Four strictly correlated electrons in a dome-shaped cloud

In continuous three-dimensional space, four electrons have a density ρ ∝ (1 − r²/4)² for r < 2. Pairs at distance d repel with w = 1/√(d² + 0.25). V is the least mean repulsion of any plan, a joint distribution of the 4 positions with density ρ.

Bounds on V are rounded outwards (lower ones down, upper ones up), and percentages come from the printed numbers.

A first bound uses only ∫r²ρ = 4·(4/3) = 16/3. As Σ_{i<j} d² = 4Σ|r_i|² − |Σr_i|², the mean d² of the 6 pairs is at most (2/3)·(16/3) ≈ 3.56, and since w is falling and convex in d², V is at least 6 times w at that d²: V ≥ 3.07.

Upper bounds. The mean number N(r) within r is 1, 2, … at r = 0.827, 1.11, 1.37. Cut ρ into 1600 thin shells of equal weight, deal them into 400 equally likely configurations, optimize each one's angles and rotate it at random. Placing electrons at N(r) = t, 1 + t, 2 + t, … for 0 < t < 1 gives V ≤ 3.293290, the zigzag t, 2 − t, 2 + t, 4 − t gives 3.267464, and annealing the deal gives 3.264615 (3 s).

Lower bounds. Suppose w ≥ g = u(r) + u(r′) + Σ_{l≤L} K_l(r, r′) P_l(cos θ) at all radii and mutual angles θ, where each kernel K_l is positive semidefinite. Summed over all pairs and self-pairs, its term is a sum of squared multipole moments, which average at least those of ρ (zero for l > 0). So V ≥ 3∫ρu + ½∬ρρK₀ − ½Σ∫ρK_l(r, r). A semidefinite program finds g in 16 radial splines, and interval arithmetic checks it everywhere, lowering it slightly where needed. Gaps to the best plan are relative to its repulsion:
L | unknowns | V ≥ | gap | time | g at r = r′ = 1.1
0 | 136 | 2.765465 | 15% | 5 s | 0.443
1 | 272 | 3.264382 | 0.0071% | 6 s | 0.598 + 0.186 cos θ
2 | 408 | 3.264387 | 0.0070% | 7 s | 0.599 + 0.188 cos θ
3 | 544 | 3.264422 | 0.0059% | 7 s | 0.599 + 0.187 cos θ
Terms of g under 0.0005 in size are left out.

So 3.264422 ≤ V ≤ 3.264615. What follows is uncertified.

The bound's derivative approximates the Kantorovich potential v = δV/δρ; a trap −v would balance the repulsion. The last three columns are averages over the best plan, for an electron at r and for the count within r:
r | N(r) | ρ | v − v(1.7) | outward force | distance to nearest neighbour | count's variance
0.46 | 0.20 | 0.47 | 0.873 | 0.65 | 1.5 | 0.16
0.68 | 0.60 | 0.41 | 0.717 | 0.75 | 1.4 | 0.24
0.83 | 1.01 | 0.36 | 0.602 | 0.77 | 1.4 | 0.08
0.95 | 1.41 | 0.31 | 0.509 | 0.77 | 1.4 | 0.39
1.1 | 1.97 | 0.25 | 0.396 | 0.74 | 1.5 | 0.77
1.2 | 2.36 | 0.21 | 0.323 | 0.72 | 1.5 | 0.85
1.3 | 2.74 | 0.17 | 0.252 | 0.69 | 1.5 | 0.54
1.4 | 3.09 | 0.14 | 0.184 | 0.66 | 1.5 | 0.30
1.5 | 3.40 | 0.10 | 0.120 | 0.63 | 1.7 | 0.24
1.7 | 3.83 | 0.040 | 0 | 0.57 | 2.0 | 0.14

How closely the rounded series for g follow w at r = r′ = 1.1:
θ | w | L = 1 | L = 2 | L = 3
15° | 1.734 | 0.778 | 0.781 | 0.780
30° | 1.320 | 0.759 | 0.762 | 0.761
45° | 1.021 | 0.730 | 0.732 | 0.731
60° | 0.828 | 0.691 | 0.693 | 0.693
75° | 0.700 | 0.646 | 0.648 | 0.647
90° | 0.612 | 0.598 | 0.599 | 0.599
105° | 0.551 | 0.550 | 0.550 | 0.551
120° | 0.508 | 0.505 | 0.505 | 0.506
150° | 0.458 | 0.437 | 0.436 | 0.437
180° | 0.443 | 0.412 | 0.411 | 0.412

Each program's dual is a relaxed pair distribution. In any plan 4 + 2⟨Σ_{i<j} P_l(cos θ)⟩ is a mean square, but these distributions need to keep it nonnegative only for l ≤ L:
l | L = 1 | L = 2 | L = 3 | plan
1 | 0.1 | 0.1 | 0.1 | 0.05
2 | 0.1 | 0.1 | 0.1 | 0.1
3 | 9 | 9 | 9 | 9
4 | 4 | 4 | 4 | 4
5 | 0.4 | 0.4 | 0.4 | 0.4
6 | 6 | 6 | 6 | 6

Some of the plan's configurations, as radii and angles from the outermost, with their repulsion before rounding:
1.4 at 0°, 1.3 at 113°, 1.3 at 113°, 0.36 at 105°: repulsion 3.20
1.3 at 0°, 1.2 at 110°, 1.2 at 110°, 0.53 at 107°: repulsion 3.29
1.5 at 0°, 1.1 at 109°, 1.0 at 108°, 0.64 at 102°: repulsion 3.30
1.7 at 0°, 1.1 at 108°, 0.93 at 106°, 0.72 at 101°: repulsion 3.29
1.8 at 0°, 0.92 at 105°, 0.92 at 105°, 0.79 at 101°: repulsion 3.27